23 electrons in a three-dimensional parabolic dot

N = 23 electrons have H = Σ½(pᵢ² + rᵢ²) + ΣV(rᵢⱼ) on ℝ³, in oscillator units, with V = 0.25/r for each of 253 pair distances r. This is Hooke's atom with ω = 16 in atomic units. E is the ground-state energy.

Bounds are rounded outwards (lower ones down, upper ones up), and the constants in the tangent and Onsager bounds in the safe direction. Gaps come from the printed numbers.

Filling shells gives 2 × 1.5 + 6 × 2.5 + 12 × 3.5 + 3 × 4.5 = 73.5 for V = 0, of which 72 is internal. Keeping fractions x of the internal kinetic energy and y of the trap leaves 72√(xy).

Tangent: convexity in r² gives 1/r ≥ 3/(2 × 2.75) − r²/(2 × 2.75³). Over 253 pairs that uses 23 × 0.25/2.75³ ≤ 0.27649 of the trap, so E ≥ 1.5 + 72√0.72351 + 94.875/2.75, at least 97.24.

Pairs: give them 0.05 of the kinetic energy and 0.32 of the trap, as 0.1p²/23 + 0.32r²/46 + 0.25/r each. Its levels are certified to be at least 0.1528 if even and 0.1541 if odd, and the Young diagram [2¹¹,1] allows the most even pairs, (253 − 110)/2 = 71.5. So E ≥ 1.5 + 72√(0.95 × 0.68) + 71.5 × 0.1528 + 181.5 × 0.1541 ≥ 98.26. Giving them everything, as Hall and Post do, yields 83.91.

Onsager: centre a countercharge 23 on the centre of mass, ρ = 0, filling a ball of radius 2.65. Its potential is at least 34.5(1 − ρ²/21.0675)/2.65, and its self-energy is 317.4/2.65. Spreading each electron in a ball of radius 2.65/∛23 costs at most 0.9∛23/2.65. As field energy is positive, ΣV + 0.30898 × ½Σρᵢ² ≥ 0.25 × (179.660 − 22.215) up to rounding, so E ≥ 1.5 + 72√0.69102 + 39.361, at least 100.71.

From above, average the C(20, 3) determinants of least quanta at internal frequency Ω. By relative quanta q, with 1/r in units of √(Ω/2π):
q | pairs | ⟨1/r⟩ | product
0 | 16253/608 | 2 | 53.464
1 | 66897/608 | 4/3 | 146.704
2 | 10293/304 | 7/6 | 39.502
3 | 19935/304 | 1 | 65.576
4 | 6165/608 | 11/12 | 9.295
5 | 3969/608 | 5/6 | 5.440
6 | 21/152 | 25/32 | 0.108
The sum is 320.089, so the energy is 1.5 + 36(Ω + 1/Ω) + 31.924√Ω, and Ω = 0.82 gives E ≤ 103.84.

Relative to the shift 103.84 − 73.5, the gaps are 22% for the tangent, 18% for pairs and 10% for Onsager, so 100.71 ≤ E ≤ 103.84.

For other N:
N | free | tangent point | tangent bound | radius | Onsager | Ω | upper
11 | 28.5 | 2.45 | 34.26 | 2.4 | 34.71 | 0.88 | 35.88
22 | 69 | 2.75 | 90.89 | 2.65 | 94.01 | 0.82 | 96.95
24 | 78 | 2.8 | 103.67 | 2.7 | 107.51 | 0.82 | 110.82
46 | 183 | 3.15 | 269.01 | 3.05 | 285.40 | 0.76 | 293.01